A sum of squares for spinless fermions on a ring of seven sites

The c are fermion operators, and n = c†c. There are N particles. Enclose the lowest eigenvalue E₀ of
  (a) H = −n₁n₂ − n₁n₇ − n₂n₃ − n₃n₄ − n₄n₅ − n₅n₆ − n₆n₇ − (3c†₁c₂ + 3c†₁c₇ + 3c†₂c₃ + 3c†₃c₄ + 3c†₄c₅ + 3c†₅c₆ + 3c†₆c₇ + h.c.); N = 3
  (b) H = n₁n₂ + n₁n₇ + n₂n₃ + n₃n₄ + n₄n₅ + n₅n₆ + n₆n₇ + (c†₁c₂ + c†₁c₇ + c†₂c₃ + c†₃c₄ + c†₄c₅ + c†₅c₆ + c†₆c₇ + h.c.); N = 3

Bounds are rounded outwards (lower ones down, upper ones up). Unless stated otherwise, percentages come from the rounded numbers as printed.

(a) The aim is to write the energy as a constant plus squares A†A, whose means cannot be negative. H is unchanged by complex conjugation and the site permutations (1 2 3 4 5 6 7) and (1 2)(3 7)(4 6). Average the ground state over the group that these generate, and write ≃ between operators that then have equal means. Then H ≃ −42c†₁c₂ − 7n₁n₂. Take
  A₁ = 7c₁ − 11c₂ + 6c₃ − 2c₆ − n₂c₃ + 2n₃c₂
    A₁†A₁ = 49n₁ + 121n₂ + 36n₃ + 4n₆ − 51n₂n₃ − (77c†₁c₂ − 42c†₁c₃ + 14c†₁c₆ + 66c†₂c₃ − 22c†₂c₆ + 12c†₃c₆ + 7n₂c†₁c₃ − 2n₂c†₃c₆ − 14n₃c†₁c₂ + 4n₃c†₂c₆ + h.c.) ≃ 210n₁ − 286c†₁c₂ + 56c†₁c₃ + 20c†₁c₄ − 51n₁n₂ + 28n₁c†₂c₃ − 4n₁c†₂c₅ − 14n₂c†₁c₃
  A₂ = c†₃ + 4c†₄ + 6c†₅ + 5c†₆ + 3c†₇
    A₂†A₂ = 87 − n₃ − 16n₄ − 36n₅ − 25n₆ − 9n₇ − (4c†₃c₄ + 6c†₃c₅ + 5c†₃c₆ + 3c†₃c₇ + 24c†₄c₅ + 20c†₄c₆ + 12c†₄c₇ + 30c†₅c₆ + 18c†₅c₇ + 15c†₆c₇ + h.c.) ≃ 87 − 87n₁ − 146c†₁c₂ − 88c†₁c₃ − 40c†₁c₄
  A₃ = 4n₄ − 4c†₄c₅ + 4c†₅c₄ − 3c†₅c₆ − 4n₅n₆
    A₃†A₃ = 32n₄ + 16n₅ + 9n₆ − 32n₄n₅ + 7n₅n₆ − 32n₄n₅n₆ − (16c†₄c₅ + 12c†₄c₆ + 12n₄c†₅c₆ − 12n₅c†₄c₆ + 16n₆c†₄c₅ + h.c.) ≃ 57n₁ − 32c†₁c₂ − 24c†₁c₃ − 25n₁n₂ − 56n₁c†₂c₃ + 24n₂c†₁c₃ − 32n₁n₂n₃
  (Σn − 3) ≃ −3 + 7n₁, whose mean is 0
Let W = 2A₁†A₁ + A₂†A₂ + A₃†A₃ − 56(Σn − 3), and compare it with the energy term by term:
operator | coefficient in W | in 18H
c†₁c₂ | 2·(−286) − 146 − 32 = −750 | −756
n₁n₂ | 2·(−51) − 25 = −127 | −126
n₁ | 2·210 − 87 + 57 − 56·7 = −2 | 0
c†₁c₃ | 2·56 − 88 − 24 = 0 | 0
n₁c†₂c₃ | 2·28 − 56 = 0 | 0
n₂c†₁c₃ | 2·(−14) + 24 = −4 | 0
c†₁c₄ | 2·20 − 40 = 0 | 0
n₁c†₂c₅ | 2·(−4) = −8 | 0
n₁n₂n₃ | −32 | 0
1 | 87 − 56·(−3) = 255 | 0
So 18H ≃ W − 255 + 2n₁ − 6c†₁c₂ + n₁n₂ + 8n₁c†₂c₅ + 4n₂c†₁c₃ + 32n₁n₂n₃. As ⟨W⟩ ≥ 0 and products of n's have means in [0, 1] and the other terms in [−½, ½], E₀ ≥ (−255 − 3 − 4 − 2)/18 = −44/3 ≥ −14.6667.

For an upper bound, take the product (unnormalized; a ket lists its sites' occupations, and its own creation operators stand in the order of those sites):
  4|100⟩ + 3|010⟩ + 3|001⟩ on sites 1, 2 and 7, with ⟨c†₁c₂⟩ = ⟨c†₁c₇⟩ = 6/17, ⟨n₁n₂⟩ = ⟨n₁n₇⟩ = 0, ⟨n₂⟩ = ⟨n₇⟩ = 9/34
  |1100⟩ + 2|1010⟩ + 2|1001⟩ + 2|0110⟩ + 2|0101⟩ + |0011⟩ on sites 3, 4, 5 and 6, with ⟨c†₃c₄⟩ = ⟨c†₅c₆⟩ = 4/9, ⟨c†₄c₅⟩ = ⟨n₄n₅⟩ = 2/9, ⟨n₃⟩ = ⟨n₆⟩ = 1/2, ⟨n₃n₄⟩ = ⟨n₅n₆⟩ = 1/18
The blocks are created one after another. Between two of them, hopping has mean 0, and densities are independent. This gives −12·(6/17) − 12·(4/9) − 6·(2/9) = −556/51 from the hopping and −(9/34)·(1/2) − 2·(1/18) − 2/9 − (1/2)·(9/34) = −61/102 from the interaction. So ⟨H⟩ = −23/2 = −11.5.

Hence −14.6667 ≤ E₀ ≤ −11.5, a gap of 29% of the energy that the trial state gains by hopping (10.902). Numerically (uncertified) E₀ ≈ −14.0723, so the upper bound has 81% of the slack. Of the unrounded lower bound's slack in the ground state, in shares rounded to add up, the squares in turn hold 6%, 5%, 16%, and the leftover terms 73%.

(b) Average as before. Then H ≃ 14c†₁c₂ + 7n₁n₂. Take
  A₁ = 2c₂ − 4c₄ − 9c₅ − 9c₆ − 4c₇
    A₁†A₁ = 4n₂ + 16n₄ + 81n₅ + 81n₆ + 16n₇ − (8c†₂c₄ + 18c†₂c₅ + 18c†₂c₆ + 8c†₂c₇ − 36c†₄c₅ − 36c†₄c₆ − 16c†₄c₇ − 81c†₅c₆ − 36c†₅c₇ − 36c†₆c₇ + h.c.) ≃ 198n₁ + 306c†₁c₂ + 112c†₁c₃ − 40c†₁c₄
  A₂ = 5c†₁ − 4c†₂ + 2c†₃ − 2c†₅ + 4c†₆ − 5c†₇
    A₂†A₂ = 90 − 25n₁ − 16n₂ − 4n₃ − 4n₅ − 16n₆ − 25n₇ + (20c†₁c₂ − 10c†₁c₃ + 10c†₁c₅ − 20c†₁c₆ + 25c†₁c₇ + 8c†₂c₃ − 8c†₂c₅ + 16c†₂c₆ − 20c†₂c₇ + 4c†₃c₅ − 8c†₃c₆ + 10c†₃c₇ + 8c†₅c₆ − 10c†₅c₇ + 20c†₆c₇ + h.c.) ≃ 90 − 90n₁ + 162c†₁c₂ − 112c†₁c₃ + 40c†₁c₄
  A₃ = 5 − 5n₆ − 4n₇ + 3c†₅c₆ + 4n₄n₅
    A₃†A₃ = 25 − 16n₆ − 24n₇ + 56n₄n₅ − 9n₅n₆ + 40n₆n₇ − 40n₄n₅n₆ − 32n₄n₅n₇ + (15c†₅c₆ + 12n₄c†₅c₆ − 12n₇c†₅c₆ + h.c.) ≃ 25 − 40n₁ + 30c†₁c₂ + 87n₁n₂ − 40n₁n₂n₃ − 32n₁n₂n₄
  (Σn − 3) ≃ −3 + 7n₁, whose mean is 0
Let W = A₁†A₁ + A₂†A₂ + 3A₃†A₃ + 2(Σn − 3):
operator | in W | in 40H
c†₁c₂ | 306 + 162 + 3·30 = 558 | 560
n₁n₂ | 3·87 = 261 | 280
n₁ | 198 − 90 + 3·(−40) + 2·7 = 2 | 0
c†₁c₃ | 112 − 112 = 0 | 0
c†₁c₄ | −40 + 40 = 0 | 0
n₁n₂n₃ | 3·(−40) = −120 | 0
n₁n₂n₄ | 3·(−32) = −96 | 0
1 | 90 + 3·25 + 2·(−3) = 159 | 0
So 40H ≃ W − 159 − 2n₁ + 2c†₁c₂ + 19n₁n₂ + 120n₁n₂n₃ + 96n₁n₂n₄. Thus E₀ ≥ (−159 − 2 − 1)/40 = −4.05.

For an upper bound, take the product:
  2|1100⟩ − 3|1010⟩ − |1001⟩ + |0110⟩ + 3|0101⟩ − 3|0011⟩ on sites 1, 2, 3 and 7, with ⟨c†₁c₂⟩ = −2/11, ⟨c†₁c₇⟩ = ⟨c†₂c₃⟩ = −5/11, ⟨n₁n₂⟩ = 4/33, ⟨n₁n₇⟩ = ⟨n₂n₃⟩ = 1/33, ⟨n₃⟩ = ⟨n₇⟩ = 19/33
  3|100⟩ − 5|010⟩ + 3|001⟩ on sites 4, 5 and 6, with ⟨c†₄c₅⟩ = ⟨c†₅c₆⟩ = −15/43, ⟨n₄⟩ = ⟨n₆⟩ = 9/43, ⟨n₄n₅⟩ = ⟨n₅n₆⟩ = 0
This gives 2·(−2/11) + 4·(−5/11) + 4·(−15/43) = −1692/473 from the hopping and 4/33 + 2·(1/33) + (19/33)·(9/43) + (9/43)·(19/33) = 200/473 from the interaction. So ⟨H⟩ = −1492/473 ≤ −3.1543.

Hence −4.05 ≤ E₀ ≤ −3.1543, a gap of 25% of the energy that the trial state gains by hopping (3.577). Numerically E₀ ≈ −3.5632, so the lower bound has 54% of the slack. The squares hold 12%, 5%, 61%, and the leftover terms 22%.